A waveguide of width 3 with one bulge

x | 0 | 2 | 8 | 10 | 13 | 16 | 18 | 24
ceiling | 3 | 2 | 3 | 5 | 3 | 2 | 0 | 3
floor | 0 | 1 | 0 | 0 | −1 | 0 | −1 | 0

Two hard walls run straight between these heights, and level beyond them. Bound the eigenvalues λₙ of −∇² below the continuum.

Bounds are rounded outwards (lower ones down, upper ones up), and all levels with the potential V are rounded down. Gaps and percentages come from the printed numbers.

The continuum's edge is π²/9 = 1.096623. A cross-section of width w costs at least V = π²/w², so the lowest level of −f″ + Vf is a lower bound. Trial states f(x) times the local transverse ground state instead see W = V + (π²(a² + ab + b²)/3 + (a − b)²/4)/w², where a and b are the floor's and ceiling's slopes. So every level of −f″ + Wf is an upper bound (Born–Huang).

x | w | a, b | Ww²
0 to 2 | 3 to 1 | 1/2, −1/2 | 13π²/12 + 1/4 = 10.94
2 to 8 | 1 to 3 | −1/6, 1/6 | 109π²/108 + 1/36 = 9.989
8 to 10 | 3 to 5 | 0, 1 | 4π²/3 + 1/4 = 13.41
10 to 13 | 5 to 4 | −1/3, −2/3 | 34π²/27 + 1/36 = 12.46
13 to 16 | 4 to 2 | 1/3, −1/3 | 28π²/27 + 1/9 = 10.35
16 to 18 | 2 to 1 | −1/2, −1 | 19π²/12 + 1/16 = 15.69
18 to 24 | 1 to 3 | 1/6, 1/2 | 121π²/108 + 1/36 = 11.09

At the energy edge − κ², the solution that decays on the left starts with f′/f = κ. By Sturm, a level lies lower exactly if f has a node or ends with f′/f < −κ. In unit steps, integrate with each step's least V at κ = 0.71, and with its largest W at κ = 0.44. The integration carries unrounded values.

to x | w there | least V | f′/f | largest W | f′/f
1 | 2 | 1.097 | 0.710 | 2.736 | 1.265
2 | 1 | 2.467 | 1.314 | 10.942 | 3.164
3 | 4/3 | 5.552 | 2.214 | 9.989 | 3.015
4 | 5/3 | 3.553 | 1.734 | 5.619 | 2.181
5 | 2 | 2.467 | 1.390 | 3.596 | 1.659
6 | 7/3 | 1.813 | 1.133 | 2.497 | 1.290
7 | 8/3 | 1.388 | 0.928 | 1.835 | 1.006
8 | 3 | 1.097 | 0.757 | 1.405 | 0.771
9 | 4 | 0.617 | 0.446 | 1.490 | 0.767
10 | 5 | 0.395 | 0.159 | 0.838 | 0.393
11 | 14/3 | 0.395 | −0.046 | 0.572 | 0.014
12 | 13/3 | 0.453 | −0.201 | 0.663 | −0.244
13 | 4 | 0.526 | −0.340 | 0.779 | −0.501
14 | 10/3 | 0.617 | −0.477 | 0.931 | −0.940
15 | 8/3 | 0.888 | −0.366 | 1.455 | −2.332
16 | 2 | 1.388 | 0.381 | 2.587 | node
17 | 3/2 | 2.467 | 1.273 | 6.973 | –
18 | 1 | 4.386 | 1.931 | 15.689 | –
19 | 4/3 | 5.552 | 2.223 | 11.085 | –
20 | 5/3 | 3.553 | 1.735 | 6.236 | –
21 | 2 | 2.467 | 1.390 | 3.991 | –
22 | 7/3 | 1.813 | 1.133 | 2.771 | –
23 | 8/3 | 1.388 | 0.928 | 2.036 | –
24 | 3 | 1.097 | 0.757 | 1.559 | –

The first ends above −0.71 with no node, so no level is below 0.5925. The second has a node, so λ₁ ≤ 0.9031. These and finer steps give these levels, where with V only the first is a bound:

step | levels with V | with W
1 | 0.6002, 1.0203 | 0.9001
1/4 | 0.6439 | 0.8174
1/32 | 0.6589 | 0.7972

Cutting off a lead 1.5 widths down with a Robin wall of coefficient κ leaves a tail that costs at least its threshold minus κ². So λₙ is at least the smaller of that and the cut region's n-th level, which finite elements bound by Lehmann–Goerisch. The same functions, with tails that decay at the rate κ, give upper bounds. Binding is the edge minus the upper bound.

n | κ | lower | upper | binding/edge | gap/binding
1 | 0.5946 | 0.742952 | 0.742953 | 32.3% | 0.00028%

Neumann cuts at x = 0 and 24 leave level 2 at or above 1.196, so exactly one level lies below the edge. Of the binding energy of λ₁, in steps of 1/32, V gives 124%, and W gives 85%.